The 2pσ level of BeLi⁶⁺ at R = 1.2 bohr

An electron in ℝ³ has H = −½Δ − 4/r_A − 3/r_B in atomic units, with A and B fixed 1.2 apart. In ξ = (r_A+r_B)/1.2 and η = (r_B−r_A)/1.2, 2pσ has axial angular momentum m = 0, no node in ξ and one node in η. We enclose the 2pσ eigenvalue E.

Bounds are rounded outwards (lower ones down, upper ones up). Gaps and percentages come from the printed numbers, unless stated otherwise.

At R = 0 the level is the 2p state of charge 7, at −49/8. 1sσ and 2pσ never cross, so at large R they end at −8 (n = 1 on A) and −9/2 (n = 1 on B), 2pσ with parabolic numbers n₁ = 0, n₂ = 0. The multipole series −9/2 − 4/R estimates −7.83, without proof.

With E = −(25/18)p², 2r_Ar_B(H−E) splits into
X = −∂(ξ²−1)∂ + p²(ξ²−1) − 8.4ξ on ξ > 1 and Y = −∂(1−η²)∂ + p²(1−η²) − 1.2η on |η| < 1.
Let α be X's lowest eigenvalue, and β Y's second. Both grow with p, and they cancel at the p of 2pσ. So any p and λ with α ≥ λ ≥ −β prove E ≥ −(25/18)p², and the reverse inequalities prove the reverse.

For a lower bound take p = 2.37 and λ = −4.5, and put ν = 8.4/2p = 140/79 and x = 4.74(ξ−1). Expand in Laguerre functions, f = e^(−x/2) Σ cₖLₖ(x). X is the diagonal 9.48(k+1/2) − ν(ν−1) − 8.4, plus D†D with D = x d/dx + x/2 − 61/79. D†D is a sum of squares that link neighbouring k. Dropping the squares that reach k ≥ 2 can only lower X + 4.5. It leaves a diagonal tail ≥ 18.4 and this form, exact in the proof and rounded here:
−0.5284c₀² + 8.952c₁² + (0.7722c₀ + c₁)².
Gaussian elimination, here and below on the exact form, gives the pivots 0.0678 (c₀), 1.16 (c₁). Each negative one counts an eigenvalue under λ, and with no negative pivot, α ≥ −4.5.

On series Σ (2l+1)uₗPₗ(η) of Legendre polynomials, Y − 4.5 has the form Σ [(2l+1)(l²+l−5.7)uₗ² + 1.2(l+1)(uₗ−uₗ₊₁)² + 5.6169(l+1)(l+2)(uₗ−uₗ₊₂)²/(2l+3)]. Dropping the squares that reach l ≥ 5 leaves a tail ≥ 24.3 and this symmetric 5×5 band matrix:
l | diagonal | to l+1 | to l+2 | pivot
0 | −0.7554 | −1.2 | −3.745 | −0.755
1 | −0.7597 | −2.4 | −6.740 | 1.15
2 | 20.87 | −3.6 | −9.629 | 28.5
3 | 59.24 | −4.8 | – | 9.15
4 | 143.1 | – | – | 140
With one negative pivot, β ≥ 4.5 and E ≥ −(25/18)(2.37)² ≥ −7.81.

For an upper bound keep every square, but set the coefficients with k ≥ 2 or l ≥ 5 to zero, which can only raise α and β. At p = 2.35, λ = −4.53 and ν = 84/47, X + 4.53 gives
−0.5770c₀² + 8.823c₁² + (0.7872c₀ + c₁)² + (−0.2128c₁)²,
which is about −0.84 at (c₀, c₁) = (9, −1), so α < −4.53. Y − 4.53 gives Σ [(2l+1)(l²+l−5.73)uₗ² + 1.2(l+1)(uₗ−uₗ₊₁)² + 5.5225(l+1)(l+2)(uₗ−uₗ₊₂)²/(2l+3)]:
l | diagonal | to l+1 | to l+2 | pivot
0 | −0.8483 | −1.2 | −3.682 | −0.848
1 | −0.963 | −2.4 | −6.627 | 0.734
2 | 20.50 | −3.6 | −9.467 | 25.7
3 | 71.19 | −4.8 | – | −6.96
4 | 163.8 | – | – | 162
With 2 negative pivots, β < 4.53 and E < −7.67.

Keeping N Laguerre and L Legendre terms, and tuning p, gives these bounds on E. The spreads are the distances between the two bounds on α, and on β, at the true p.
N | L | α spread | β spread | lower | upper | gap/(−E) | time
0 | 0 | – | – | −20.6 | none | – | 6 ms
2 | 3 | 0.0003 | 1 | −9.76 | −7.53 | 29% | 7 ms
2 | 5 | 0.0003 | 0.03 | −7.752 | −7.713 | 0.51% | 7 ms
2 | 7 | 0.0003 | 6×10⁻⁵ | −7.71484 | −7.71435 | 0.0064% | 7 ms
3 | 9 | 3×10⁻⁶ | 3×10⁻⁸ | −7.7144325 | −7.7144278 | 6.1×10⁻⁵% | 7 ms
4 | 9 | 9×10⁻⁸ | 3×10⁻⁸ | −7.71442899 | −7.71442881 | 2.3×10⁻⁶% | 8 ms
The first row, with no squares, solves 2p + 4.2/p − 17.64/p² = 7.6. With long cuts but one whole group of squares omitted, the bound is −15.0 without p²(1−η²) (94% too low), −10.5 without 1.2(1−η) (36% too low) and −8.36 without D†D (8.4% too low). The estimate −7.83 was 1.5% too low.

Uncertified, the eigenfunctions of X and Y for 2pσ have ⟨ξ⟩ = 1.248, ⟨ξ²⟩ = 1.617, ⟨η⟩ = −0.593 and ⟨η²⟩ = 0.595. So ⟨1/r_A⟩ = (5/3)(1.248 − 0.593)/(1.617 − 0.595) = 1.07, ⟨1/r_B⟩ = (5/3)(1.248 + 0.593)/(1.617 − 0.595) = 3.00. Their unrounded values give ⟨−½Δ⟩ = 5.57 and, by the virial theorem, dE/dR = 1.8.

Changing the number of η nodes from 1, cuts that reach a gap of 0.01% before rounding give:
level | ξ, η nodes | p | N | L | E
1sσ | 0, 0 | 2.8 | 2 | 7 | [−10.572, −10.570]
2pσ | 0, 1 | 2.4 | 2 | 6 | [−7.7149, −7.7143]
3dσ | 0, 2 | 1.6 | 3 | 7 | [−3.5532, −3.5530]
4fσ | 0, 3 | 1.1 | 4 | 7 | [−1.6318, −1.6317]
5gσ | 0, 4 | 0.85 | 5 | 7 | [−1.0006, −1.0005]